Exactly solvable pieces for the SU(3) Heisenberg model on a partly bond-decorated kisrhombille lattice, J = (1, 1/2, 1/2, 1)

SU(3) spins, each with three colours, sit on the infinite kisrhombille lattice with an extra site on each bond of one kind. Its 2D cell has twelve sites (A, B1, B2, C1 to C3, D1 to D6), and B1(1,0) is B1 shifted by (1,0) cells. Each cell's 24 bonds form four symmetry classes:
class 1, J₁ = 1: A–B1, A–B1(1,0), A–B1(0,1), A–B2, A–B2(1,0), A–B2(1,−1) (original bonds, making a connected net)
class 2, J₂ = 1/2: B1–C1, B1–C2, B1–C3(0,−1), B2–C1, B2–C2(−1,1), B2–C3 (original bonds, making a connected net)
class 3, J₃ = 1/2: A–D1, A–D2, A–D3, A–D4, A–D5, A–D6 (making six-arm stars)
class 4, J₄ = 1: C1–D1, C1–D5(−1,0), C2–D3(0,−1), C2–D4, C3–D2, C3–D6(−1,1) (making three-site paths)
H = Σ J Pᵢⱼ counts each bond once, and Pᵢⱼ swaps two sites' colours. Bound the ground-state energy per site, e.

Decimal bounds are rounded outwards (lower ones down, upper ones up). Gaps and percentages come from the printed numbers.

Let pₖ be the mean of ⟨P⟩ over class k. The classes have 1/2, 1/2, 1/2 and 1/2 bonds per site, so e = (1/2)p₁ + (1/4)p₂ + (1/4)p₃ + (1/2)p₄. An operator inequality on a small piece, averaged over its symmetry copies, constrains p₁, p₂, p₃ and p₄ in any state. Minimizing e under such constraints gives a lower bound. A piece's sites are numbered as listed. The sum C of all swaps within a set equals Σ (column − row) over the boxes of its Young diagram, which has at most three rows, and subsets' diagrams combine by the Littlewood–Richardson rule. Diagrams are given by row lengths, in the order of the C terms.

Single bonds allow −1 ≤ p₁, p₂, p₃, p₄ ≤ 1, so e ≥ −3/2, with the optimum p = (−1, −1, −1, −1).

Stars.
(a) On the three-arm star {C1, B1, D1, D5(−1,0)}, P₁₂+P₁₃+P₁₄ = C(1…4) − C(2…4) has minimum −2, at [2,1,1] [2,1] (C = −2, 0), and next −1, at [3,1] [3] (C = 2, 3). Its bonds 1–2 (class 2) and 1–3, 1–4 (class 4) give p₂ + 2p₄ ≥ −2, which the last optimum's −3 violates.
(b) On the six-arm star {A, B1, B2, B1(1,0), B1(0,1), B2(1,0), B2(1,−1)}, P₁₂+P₁₃+P₁₄+P₁₅+P₁₆+P₁₇ = C(1…7) − C(2…7) has minimum −2, at [3,3,1] [3,3] (C = 1, 3), [4,2,1] [4,2] (C = 3, 5) and [5,1,1] [5,1] (C = 7, 9), and next −1. Its six bonds of class 1 give 6p₁ ≥ −2, which the last optimum's −6 violates.
(c) On the twelve-arm star {A, B1, B2, D1, D2, D3, D4, D5, D6, B1(1,0), B1(0,1), B2(1,0), B2(1,−1)}, P₁₂+P₁₃+P₁₄+P₁₅+P₁₆+P₁₇+P₁₈+P₁₉+P₁,₁₀+P₁,₁₁+P₁,₁₂+P₁,₁₃ = C(1…13) − C(2…13) has minimum −2, at [6,6,1] [6,6] (C = 22, 24), [7,5,1] [7,5] (C = 24, 26), [8,4,1] [8,4] (C = 28, 30) and others, and next −1. Its six class-1 and six class-3 bonds give 6p₁ + 6p₃ ≥ −2, which the last optimum's −12 violates.
By (a), (b) and (c), e = (1/4)(p₂ + 2p₄) + (1/24)(6p₁) + (1/24)(6p₁ + 6p₃) ≥ −1/2 − 1/12 − 1/12 = −2/3, now at p = (−1/3, 0, 0, −1).

Complete multipartite pieces.
(d) On the square {A, C1, B1, D1} (opposite corners first), P₁₃+P₁₄+P₂₃+P₂₄ = C(1…4) − C(3,4) − C(1,2) has minimum −2, at [2,1,1] [2] [1,1] (C = −2, 1, −1) and [2,2] [2] [2] (C = 0, 1, 1), up to swapping like groups of sites, and next 0, for example at [2,1,1] [1,1] [1,1] (C = −2, −1, −1). Its bonds 1–3 (class 1), 2–3 (class 2), 1–4 (class 3) and 2–4 (class 4) give p₁ + p₂ + p₃ + p₄ ≥ −2, which the last optimum's −4/3 satisfies.
They gain nothing, as p = (−1/3, 0, 0, −1) still satisfies all 5 inequalities kept for these pieces. The others aren't listed here.

Trial states give upper bounds.
A group of n sites, antisymmetrized in n colours, has P = −1 inside. Between groups of n and m sites with s colours in common, ⟨P⟩ = s/(nm).
Colour {A, B1, B2(1,0)} with 1,2,3, {C1, D1, D5(−1,0)} with 1,2,3, {C2, D4, D3(0,−1)} with 1,2,3 and {C3, D2, D6(−1,1)} with 1,2,3, and repeat in every cell. Then p₁ = (2 × (−1) + 4 × 1/3)/6 = −1/9, p₂ = 1/3, p₃ = 1/3 and p₄ = −1, so e ≤ −7/18 < −0.3888.
Random colours have e = 1/2, and the trial state gains 8/9 on that.

Each row keeps the pieces above it, except in the last column. Gaps run from the exact fractions above to the −7/18 of the trial state, relative to that gain.
pieces added | inequalities kept for these pieces (the strongest for each left side) | e ≥ | gap | e ≥ from these and single bonds
single bonds | 8 | −1.5000 | 125% | −1.5000
stars | 18 | −0.6667 | 31% | −0.6667
complete multipartite pieces | 5 | −0.6667 | 31% | −0.8750
The last column also rests on:
  4p₁ ≥ −2, from equal weights on the square {A, A(1,0), B1(1,0), B2(1,0)} (opposite corners first)
  for complete multipartite pieces, e = (1/4)p₄ + (1/4)(p₁ + p₂ + p₃ + p₄) + (1/16)(4p₁) ≥ −1/4 − 1/2 − 1/8 = −7/8
Of the inequalities kept in all rows together, 18 aren't printed above, as no bound in the table needs them.

So −0.6667 ≤ e ≤ −0.3888. The trial state leaves slack 1/3 in (a), 4/3 in (b) and 10/3 in (c). Multiplied by 1/4, 1/24 and 1/24, that is 30%, 20% and 50% of the gap of 5/18. With e ≤ −7/18, single bonds and the lettered inequalities force −0.334 ≤ p₁ ≤ 0.723; p₄ ≤ 0.056.

With unweighted pieces alone, the bound depends on the number of colours as follows:
colours | inequalities that decide | e ≥
2 | p₂ + 2p₄ ≥ −1 (three-arm star); 6p₁ ≥ −1 (six-arm star); 6p₁ + 6p₃ ≥ −1 (twelve-arm star) | −1/3
3 | p₂ + 2p₄ ≥ −2 (three-arm star); 6p₁ ≥ −2 (six-arm star); 6p₁ + 6p₃ ≥ −2 (twelve-arm star) | −2/3
4 | p₄ ≥ −1 (bond); 2p₂ + 2p₄ ≥ −3 (four-arm star); 6p₁ ≥ −3 (six-arm star); 6p₁ + 6p₃ ≥ −3 (twelve-arm star) | −7/8
5 | p₄ ≥ −1 (bond); 3p₁ + 3p₂ ≥ −4 (six-arm star); 6p₁ + 6p₃ ≥ −4 (twelve-arm star) | −1
6 | p₄ ≥ −1 (bond); 3p₁ + 3p₂ ≥ −5 (six-arm star); 6p₁ + 6p₃ ≥ −5 (twelve-arm star) | −9/8
8 | p₁ ≥ −1 (bond); p₂ ≥ −1 (bond); p₄ ≥ −1 (bond); 6p₁ + 6p₃ ≥ −7 (twelve-arm star) | −31/24